Gap between bands −2 and −1 in the continuum model of graphene twisted by 1.25°, with a sublattice mass

Write wave vectors in the basis of two unit moiré reciprocal vectors, the second 60° anticlockwise of the first, so that G has integer entries and K = (1/3, 1/3). In one valley and in meV, layer 1 has 375 σ·p + 15 σz with p = k + G + K, and layer 2 has 375 σ·p + 10 σz with p = k + G − K. Tunnelling from 2 to 1 is T = Σ (90 + 110 σ·n) exp(iq·r), over q = (−1/3, −1/3), (2/3, −1/3), (−1/3, 2/3), where n is q's direction turned anticlockwise by 90°. Number the bands in order as …, −1, 1, …, continuing from the bare cones. Bound Δ = min E₋₁(k) − max E₋₂(k).

Bounds, including those on ‖W‖ and |k| below, are rounded outwards (lower ones down, upper ones up). Percentages and bounds on Δ come from the printed numbers.

T is 90 times one sum of three phases on its diagonal, and 110 times two others off it, and the three sums' squared sizes add up to 9. So W, which is all of H but the kinetic term, has ‖W‖ ≤ 3√(90² + 110²) + 15 ≤ 442.

H has no lowest level, so a truncated matrix A gives no bound by itself. In the window |E| < 150, and for |k| ≤ 0.578, an omitted wave keeps a margin d = 375(|G ± K| − 0.578) − 442 − 150. If every d is positive, the omitted block of H − E has an inverse between ±1/d, even while W is being switched on. So by the Schur complement, with N states kept, bands −2 and −1 lie between levels N/2 − 1 and N/2 of A − R and the same levels of A + R, where R = Σ W|p⟩⟨p|W/d over the omitted states. A bound counts only if it falls inside the window. Where a coarse search puts the edges:

states | least d | E₋₂ at Γ, in A | certified | E₋₁ at Γ, in A | certified
24 | 375(√(7/3) − 0.578) − 592 ≈ −236 | −48.80 | no bound | −22.57 | no bound
48 | 375(√(13/3) − 0.578) − 592 ≈ −28 | −47.14 | no bound | −21.22 | no bound
108 | 375(√(25/3) − 0.578) − 592 ≈ 274 | −47.053 | [−47.071, −47.035] | −21.216 | [−21.236, −21.197]
168 | 375(√(37/3) − 0.578) − 592 ≈ 508 | −47.053 | [−47.054, −47.052] | −21.216 | [−21.217, −21.216]

In A, E₋₂ is too low with 24 or 48 states, and E₋₁ is too low with 24 states. Threefold rotations leave 1/3 of the zone, a polygon with corners Γ = (0, 0), M′ = (1/2, −1/2), M = (0, 1/2), K′ = (2/3, −1/3) and K = (1/3, 1/3).

k | bare cones | E₋₂ | E₋₁
Γ | −217, −217 | [−47.1, −47.0] | [−21.3, −21.2]
M′ | −108, −108 | [−123.2, −123.1] | [−7.2, −7.1]
K | −217, 0 | [−121.6, −121.5] | [−4.2, −4.0]
K′ | −217, 0 | [−121.5, −121.3] | [−4.9, −4.8]

A is affine in k. On a triangle, the top Ritz value of A + R in the centre's states up to band −2 is convex, and so greatest at a corner. Six triangles give E₋₂ ≤ −10.0:

corners | top Ritz value there
Γ, M, (1/6, 1/6) | −17.8, −117.9, −81.1
Γ, (1/3, −1/6), K | −10.0, −51.3, −103.9
Γ, M′, (1/3, −1/6) | −17.8, −117.9, −81.0
(1/6, 1/6), M, K | −84.4, −117.3, −113.3
(1/3, −1/6), M′, K′ | −84.3, −117.3, −113.1
(1/3, −1/6), K′, K | −70.9, −103.7, −85.2

For E₋₁, add to A − R a large multiple of the projector on the centre's states up to band −2. By its rank, the least eigenvalue is still at most the level that bounds E₋₁. That is concave, and so least at a corner. Six triangles give E₋₁ ≥ −39.9:

corners | least eigenvalue there
Γ, M, (1/6, 1/6) | −39.8, −19.2, −9.4
Γ, (1/3, −1/6), K | −36.6, −32.4, −30.3
Γ, M′, (1/3, −1/6) | −39.8, −19.3, −9.8
(1/6, 1/6), M, K | −11.3, −13.9, −11.3
(1/3, −1/6), M′, K′ | −11.6, −14.0, −12.1
(1/3, −1/6), K′, K | −18.1, −21.6, −39.9

Conversely, E₋₂ ≥ −45.1904 at (1/16, 0), found by the bisection below, and E₋₁ ≤ −21.2162 at Γ, so Δ ≤ 23.9742. The slack is the distance to that, as a share of its size. Now bisect the worst cell repeatedly, each half keeping its parent's bound if that is better.

triangles | max E₋₂ ≤ | min E₋₁ ≥ | Δ ≥ | slack | time
6 + 6 | −10.0 | −39.9 | −29.9 | 225% | 0.5 s
24 + 24 | −43.0 | −25.9 | 17.1 | 29% | 2.6 s
100 + 100 | −45.1860 | −21.2167 | 23.9693 | 0.020% | 11 s

So 23.9693 ≤ Δ ≤ 23.9742 meV. Discarding the cells whose bounds rule them out puts the maximum within 0.019 of (1/16, 0) and the minimum within 0.0023 of Γ, up to symmetry, so the gap is indirect.